The scattering parameter of the finite-range potential (1 − r)(1 + 4r) in two dimensions, |m| = 1, bounded by its Born series

In the continuum in two dimensions, H = −∇² + g v(r) (ħ = 1, mass ½), with v(r) = (1 − r)(1 + 4r) for r < 1 and v = 0 beyond. At zero energy and |m| = 1 the radial function R approaches r − a/r. How tightly do N Born terms confine a at g = −3.5 and g = 20, and what changes with |m| = 2?

Bounds are rounded outwards (lower ones down, upper ones up), as is the limit on the eigenvalues x, but coefficients in formulas go to the nearest. Percentages, except shares of μ, come from the printed numbers.

Expand R/r = Σ(−g)ⁿfₙ from the free solution f₀ = 1. Later orders are bounded and solve −fₙ₊₁″ − 3fₙ₊₁′/r = v fₙ with fₙ₊₁′(1) = −2fₙ₊₁(1). Then a = m₀g − m₁g² + m₂g³ − …, with mₙ = fₙ₊₁(1).

v f₀ = 1 + 3r − 4r²
f₁ = 1/4 − r²/8 − r³/5 + r⁴/6
m₀ = 11/120 ≈ 0.09166667
v f₁ = 1/4 + 3r/4 − 9r²/8 − 23r³/40 + r⁴/15 + 13r⁵/10 − 2r⁶/3
f₂ = 4649/100800 − r²/32 − r³/20 + 3r⁴/64 + 23r⁵/1400 − r⁶/720 − 13r⁷/630 + r⁸/120
m₁ = 73/5040 ≈ 0.01448413
v f₂ = 4649/100800 + 4649r/33600 − 10873r²/50400 − 23r³/160 + 7r⁴/320 + 3999r⁵/11200 − 1759r⁶/12600 − 2281r⁷/25200 − 121r⁸/2520 + 271r⁹/2520 − r¹⁰/30
f₃ = 2213093/279417600 − 4649r²/806400 − 4649r³/504000 + 10873r⁴/1209600 + 23r⁵/5600 − 7r⁶/15360 − 1333r⁷/235200 + 1759r⁸/1008000 + 2281r⁹/2494800 + 121r¹⁰/302400 − 271r¹¹/360360 + r¹²/5040
m₂ ≈ 0.002409722
m₃ ≈ 0.0004043237, m₄ ≈ 0.00006794943, m₅ ≈ 0.00001142298, m₆ ≈ 1.920438×10⁻⁶

These are moments of a positive measure μ on the eigenvalues x of the Birman–Schwinger kernel K = √v (−∇²)⁻¹ √v, and a = ∫ g dμ/(1 + gx). Here Tr K = 1/4 = 0.25 and Tr K² = 1499/50400 ≈ 0.029742, which exceeds each x², so 0 < x < 1/5.7. For g > −5.7, Jensen's inequality for dμ shows that (11g/120)/(1 + 73g/462) is below a for repulsion and above it for attraction. For x dμ it gives a ≤ 11g/120 − (73g²/5040)/(1 + 0.166370g). For (1 − 5.7x)dμ, whose mean is (m₁ − 5.7m₂)/(m₀ − 5.7m₁) ≈ 0.0822115, it gives a ≥ 0.0171382g/(1 + 0.0822115g) + 0.0745285g/(1 + 10g/57). With m₀m₂ − m₁² ≈ 0.000011101, m₀m₃ − m₁m₂ ≈ 2.1603×10⁻⁶ and m₁m₃ − m₂² ≈ 4.9517×10⁻⁸, the two-point Gauss rule sharpens the first formula to (11g/120 + 0.00335412g²)/(1 + 0.194599g + 0.00446047g²). Decimals are shown rounded, while these formulas, the Born sums and the bounds use unrounded ones. The tables use such rules for N moments, fixing nodes at the ends of the range as needed (Radau, Lobatto), and gaps are relative to a as found by direct integration.

At g = −3.5 the sector has no bound state, since 3.5 < 5.7:
N | Born sum | lower | upper | gap
1 | −0.3208 | −0.832 | −0.320 | 68%
2 | −0.4983 | −0.781 | −0.717 | 8.5%
3 | −0.6016 | −0.761 | −0.7456 | 2.1%
4 | −0.6623 | −0.7519 | −0.748895 | 0.40%
5 | −0.6979 | −0.749058 | −0.7489602 | 0.013%
6 | −0.7189 | −0.7489668 | −0.748962875 | 0.00052%
Direct integration (uncertified) gives −0.748962907, so the four-term sum misses by 12% and the Gauss rule by 0.0091%.

At g = 20 the series diverges, its radius being below m₀/m₁ ≈ 6.329:
N | Born sum | lower | upper | gap
1 | 1.833 | 0.406 | 1.84 | 301%
2 | −3.960 | 0.440 | 0.549 | 23%
3 | 15.32 | 0.460 | 0.495 | 7.3%
4 | −49.37 | 0.47556 | 0.488 | 2.6%
5 | 168.1 | 0.47584 | 0.47671 | 0.18%
6 | −563.0 | 0.4765150 | 0.47666 | 0.030%
7 | 1895 | 0.4765173 | 0.47652469 | 0.0016%
Direct integration (uncertified) gives 0.47652379, so the upper bound has 92% of the slack at N = 4. The hard sphere's a ≤ 1 beats the upper bound up to N = 1.

With |m| = 2, R approaches r² − a/r², R/r² = Σ(−g)ⁿfₙ, f₀ = 1 and −fₙ₊₁″ − 5fₙ₊₁′/r = v fₙ with fₙ₊₁′(1) = −4fₙ₊₁(1):
v f₀ = 1 + 3r − 4r²
f₁ = 1/8 − r²/12 − r³/7 + r⁴/8
m₀ = 1/42 ≈ 0.02380952
v f₁ = 1/8 + 3r/8 − 7r²/12 − 11r³/28 + 5r⁴/168 + 53r⁵/56 − r⁶/2
f₂ = 719/70560 − r²/96 − r³/56 + 7r⁴/384 + 11r⁵/1260 − r⁶/2016 − 53r⁷/4312 + r⁸/192
m₁ = 115/88704 ≈ 0.001296447
m₂ = 540821/6780533760, m₃ ≈ 5.059425×10⁻⁶
Now Tr K = 1/8 = 0.125 and Tr K² = 671/141120 ≈ 0.0047548, so 0 < x < 1/14.5. For g > −14.5, 0.00841992g/(1 + 0.0279212g) + 0.0153896g/(1 + 2g/29) ≤ a ≤ g/42 − (115g²/88704)/(1 + 0.0615226g). At g = −3.5 that is −0.103664 ≤ a ≤ −0.103572, around the integrated −0.10361313, a gap of 0.089% instead of 2.1%. The Gauss rule (g/42 + 0.000563962g²)/(1 + 0.0781372g + 0.000904673g²) gives a ≤ −0.10361249. Numerically, the largest x is 1/15.56 instead of 1/5.948, and its share of μ 80% instead of 93%.